Density-matrix bounds for FPN⁺ as the P–N bond stretches, (10e, 9o)

The model geometry is linear, with these bond lengths in Å: P–N 1.49; P–F 1.52. From there P–N is set to r = 1.3, 1.49, 1.8, 2.2, 2.5, 3 and 3.7 Å, the pieces moving rigidly. At each point H is the Coulomb Hamiltonian of 10 electrons in the 9 natural orbitals of a ¹A₁ CASSCF/cc-pVDZ solution, with 10 inner orbitals (6 a₁, 2 b₁, 2 b₂) kept full. This finite model is defined by its integrals in double precision, and its lower bounds say nothing about the continuum.

Orbitals at 1.49 Å (C2v labels; main atomic weights):
1 (a₁): mainly s (σ); N 2s 68%, P 3s 14%
2 (a₁): σ(P–F); F 2p 67%, P 3p 14%
3 (b₁), 4 (b₂): π(P–N); N 2p 59%, P 3p 37%
5 (a₁): mixed σ; N 2p 45%, P 3s 26%
6 (a₁): σ*(P–N, P–F); N 2p 41%, P 3s 39%
7 (b₁), 8 (b₂): π*(P–N); P 3p 54%, N 2p 40%
9 (a₁): σ*(P–N, P–F); P 3p 48%, N 2s 9%, non-valence 23%

E(r) is H's lowest singlet eigenvalue, in millihartree (mEh) from −494.112 hartree. The correlation energy will mean its depth below the restricted Hartree–Fock solution of H that is reached from Φ, the closed-shell determinant of these orbitals with most weight in that state. How do the lower bounds hold up along this path, and do MP2 or coupled cluster fall below them?

Energy bounds are rounded outwards (lower ones down, upper ones up), and MP2, CCSD and CCSD(T) energies towards E. The bounds' gaps, and the percentages that follow, come from the printed numbers.

⟨H⟩ is linear in the one- and two-electron density matrices (the moments), so its minimum under conditions that every state obeys is a lower bound, here certified in interval arithmetic. The minimizing moments are called the optimum. With annihilators a, occupations n = a†a and their total N, ⟨B†B⟩ ≥ 0 for any linear combination B of monomials aa (D), a†a† (Q) or a†a (G). For aaa (T1) or a†aa (T2), the three-electron terms cancel in ⟨B†B + BB†⟩ ≥ 0. The moments are spin-invariant, and obey the sum rules ⟨X(N − 10)⟩ = ⟨XS_z⟩ = 0 for X = 1 or a†a.

Full CI gives the trial state Ψ (¹A₁), which is numerically exact, so the gaps below are the lower bounds' own slack.
r | natural occupations | weight of Φ | correlation energy | E ≤
1.3 Å | 1.99 1.98 1.94 1.94 1.92 0.08 0.07 0.07 0.01 | 0.89 | 168 | −118.706
1.49 Å | 1.99 1.98 1.90 1.90 1.90 0.11 0.10 0.10 0.01 | 0.85 | 199 | −202.46
1.8 Å | 1.99 1.98 1.86 1.81 1.81 0.19 0.19 0.14 0.02 | 0.76 | 239 | −164.21
2.2 Å | 1.99 1.98 1.81 1.58 1.58 0.41 0.41 0.22 0.02 | 0.56 | 247 | −82.33
2.5 Å | 1.99 1.98 1.74 1.42 1.42 0.55 0.55 0.33 0.02 | 0.43 | 240 | −42.38
3 Å | 2.00 1.99 1.95 1.45 1.12 0.89 0.55 0.05 0.02 | 0.39 | 245 | −23.325
3.7 Å | 2.00 1.99 1.95 1.31 1.03 0.97 0.69 0.05 0.02 | 0.33 | 266 | −20.95

Lower bounds, with each gap as a share of the correlation energy:
r | DQ | DQG | DQG+T1 | DQG+T1+T2
1.3 Å | −1208 (648%) | −140.1 (13%) | −130.58 (7.1%) | −120.054 (0.80%)
1.49 Å | −1572 (688%) | −229.2 (13%) | −218.16 (7.9%) | −204.67 (1.1%)
1.8 Å | −1965 (753%) | −198.2 (14%) | −185.4 (8.9%) | −168.62 (1.8%)
2.2 Å | −2305 (900%) | −121.4 (16%) | −107.9 (10%) | −90.14 (3.2%)
2.5 Å | −2507 (1027%) | −85.6 (18%) | −70.2 (12%) | −53.39 (4.6%)
3 Å | −2610 (1056%) | −41.85 (7.6%) | −30.90 (3.1%) | −24.980 (0.68%)
3.7 Å | −2898 (1082%) | −37.47 (6.2%) | −28.07 (2.7%) | −24.19 (1.2%)
mean seconds | 0.1 | 0.2 | 0.5 | 4.0

Next is the DQG optimum, uncertified. An eigenvalue is the least value of a condition's mean square over B with coefficients of norm 1 (– if above −10⁻⁵). At 2.2 Å, 2.5 Å, 3 Å and 3.7 Å another singlet is so close that the optimum may resemble a mixture of states.
r | DQG gap | largest difference from Ψ's occupations | T1 eigenvalue | T2 eigenvalue | gap closed by T1
1.3 Å | 21.394 | 0.025 | −0.011 | −0.016 | 44%
1.49 Å | 26.74 | 0.033 | −0.016 | −0.021 | 41%
1.8 Å | 33.99 | 0.059 | −0.026 | −0.031 | 38%
2.2 Å | 39.07 | 0.084 | −0.036 | −0.057 | 35%
2.5 Å | 43.22 | 0.069 | −0.049 | −0.074 | 36%
3 Å | 18.525 | 0.31 | −0.12 | −0.13 | 59%
3.7 Å | 16.52 | 0.13 | −0.11 | −0.13 | 57%

At 1.49 Å, Ψ has the leading weights |222220000⟩ 0.852, |221211100⟩ 0.022, |222111010⟩ 0.022 (digits are occupations of that point's natural orbitals, in order). The DQG optimum violates T1, for example on orbitals 3 [π(P–N)] and 7 [π*(P–N)]. For B = a₇↑a₃↓a₃↑ (braces are anticommutators), {B†, B} = n₃↑n₃↓n₇↑ + (1−n₃↑)(1−n₃↓)(1−n₇↑) = 1 − n₃↑ − n₃↓ − n₇↑ + n₃↑n₃↓ + n₃↑n₇↑ + n₃↓n₇↑ has the mean 0.005 in Ψ, but −0.002 in that optimum. Alone, this inequality gains next to nothing.

That optimum also violates T2, for example on orbitals 3 [π(P–N)], 5 [mixed σ], 6 [σ*(P–N, P–F)] and 7 [π*(P–N)]. Take B₁ = a†₇↓a₇↑a₅↑ and B₂ = a†₆↓a₇↑a₃↑.
rounded mean of | Ψ | DQG
{B₁†, B₁} = n₅↑n₇↑(1−n₇↓) + (1−n₅↑)(1−n₇↑)n₇↓ = n₇↓ + n₅↑n₇↑ − n₅↑n₇↓ − n₇↑n₇↓ | 0.0271 | 0.0278
{B₂†, B₂} = n₃↑(1−n₆↓)n₇↑ + (1−n₃↑)n₆↓(1−n₇↑) | 0.0071 | 0.0003
{B₁†, B₂} = −[n₇↑ + (1−n₇↑)]a†₅↑a†₆↓a₇↓a₃↑ = −a†₅↑a†₆↓a₇↓a₃↑ | 0.0077 | 0.0092
In the last column the cross term's size exceeds the Cauchy–Schwarz limit √(0.0278×0.0003) = 0.0029. For B = B₁ − 2B₂, ⟨B†B + BB†⟩ = 0.0278 + 4×0.0003 − 4×0.0092 = −0.0078, against 0.0247 in Ψ. Alone, this 2×2 block gains next to nothing.

At 2.5 Å, where the DQG gap is largest in mEh, Ψ has the leading weights |222220000⟩ 0.425, |222111100⟩ 0.099, |222022000⟩ 0.095. The DQG optimum violates T2, for example on orbitals 3 [mixed σ] and 4, 5 [π(P–N)]. For B = a†₃↓a₅↑a₄↑, {B†, B} = (1−n₃↓)n₄↑n₅↑ + n₃↓(1−n₄↑)(1−n₅↑) = n₃↓ − n₃↓n₄↑ − n₃↓n₅↑ + n₄↑n₅↑ has the mean 0.050 in Ψ, but −0.037 in that optimum. Alone, this inequality gives E ≥ −85.4, closing 0.5% of the gap.

That optimum also violates T1, for example on orbitals 3 [mixed σ], 4 [π(P–N)], 6, 7 [π*(P–N)] and 8 [σ*(P–N)]. Take B₁ = a₈↑a₇↑a₄↓ and B₂ = a₇↑a₆↑a₃↓.
rounded mean of | Ψ | DQG
{B₁†, B₁} = n₄↓n₇↑n₈↑ + (1−n₄↓)(1−n₇↑)(1−n₈↑) = 1 − n₄↓ − n₇↑ − n₈↑ + n₄↓n₇↑ + n₄↓n₈↑ + n₇↑n₈↑ | 0.166 | 0.217
{B₂†, B₂} = n₃↓n₆↑n₇↑ + (1−n₃↓)(1−n₆↑)(1−n₇↑) | 0.073 | −0.005
{B₁†, B₂} = −[n₇↑ + (1−n₇↑)]a†₄↓a†₈↑a₆↑a₃↓ = −a†₄↓a†₈↑a₆↑a₃↓ | 0.082 | 0.057
The last column's −0.005 for B₂ is already impossible, and the cross term makes it worse. For B = B₁ − 3B₂, ⟨B†B + BB†⟩ = 0.217 − 9×0.005 − 6×0.057 = −0.170, against 0.331 in Ψ. Alone, this 2×2 block gains next to nothing.

At 3.7 Å, Ψ has the leading weights |222220000⟩ 0.327, |222202000⟩ 0.309, |222020200⟩ 0.171. The DQG optimum violates T2, for example on orbitals 5 [π(P–N)], 6 [π*(P–N)] and 7 [N 2pπ]. Take B₁ = a†₇↓a₇↑a₅↑ and B₂ = a†₅↓a₆↑a₅↑.
rounded mean of | Ψ | DQG
{B₁†, B₁} = n₅↑n₇↑(1−n₇↓) + (1−n₅↑)(1−n₇↑)n₇↓ = n₇↓ + n₅↑n₇↑ − n₅↑n₇↓ − n₇↑n₇↓ | 0.000 | 0.175
{B₂†, B₂} = n₅↑(1−n₅↓)n₆↑ + (1−n₅↑)n₅↓(1−n₆↑) | 0.000 | 0.025
{B₁†, B₂} = [n₅↑ + (1−n₅↑)]a†₅↓a†₇↑a₇↓a₆↑ = a†₅↓a†₇↑a₇↓a₆↑ | 0.000 | −0.132
In the last column the cross term's size exceeds the Cauchy–Schwarz limit √(0.175×0.025) = 0.066. For B = B₁ + B₂, ⟨B†B + BB†⟩ = 0.175 + 0.025 − 2×0.132 = −0.064, against 0.000 in Ψ. Alone, this 2×2 block, the better of two tried, gives E ≥ −37.43, closing 0.2% of the gap.

MP2, CCSD (iterated from the CISD amplitudes) and CCSD(T) are floating-point values for the same H, on the restricted Hartree–Fock solution that Φ relaxes to. A value below a lower bound is marked with the first rung that shows it. A ? means that the printed bounds do not decide. Unmarked values lie above E.
r | HOMO–LUMO gap (hartree) | MP2 | CCSD | CCSD(T)
1.3 Å | 0.63 | −107.4 | −114.4 | −116.74
1.49 Å | 0.55 | −200.1 | −195.9 | −198.9
1.8 Å | 0.48 | −151.3 | −152.1 | −159.5
2.2 Å | 0.34 | 41.8 | −58.8 | −95.8 < DQG+T1+T2
2.5 Å | 0.27 | 85.5 | −12.9 | −34.5
3 Å | 0.19 | 76.4 | −23.173 | −24.69 ?
3.7 Å | 0.15 | 61.2 | −20.94 | −21.57 ?
CCSD(T) is below this H's exact energy at 2.2 Å, by at least −90.14 − (−95.8) = 5.66 mEh (2.3% of the correlation energy).

One point's lower bound and another's upper bound enclose E(3.7 Å) − E(1.49 Å), which the trial energies put at 181.51.
conditions | at least | at most | width over that
DQG | −37.47 − (−202.46) = 164.99 | −20.95 − (−229.2) = 208.25 | 24%
DQG+T1 | −28.07 − (−202.46) = 174.39 | −20.95 − (−218.16) = 197.21 | 13%
DQG+T1+T2 | −24.19 − (−202.46) = 178.27 | −20.95 − (−204.67) = 183.72 | 3.0%
DQG proves that 1.49 Å is the lowest of these points in this orbital space, whereas DQ cannot rule out 1.3 Å, 1.8 Å, 2.2 Å, 2.5 Å, 3 Å or 3.7 Å.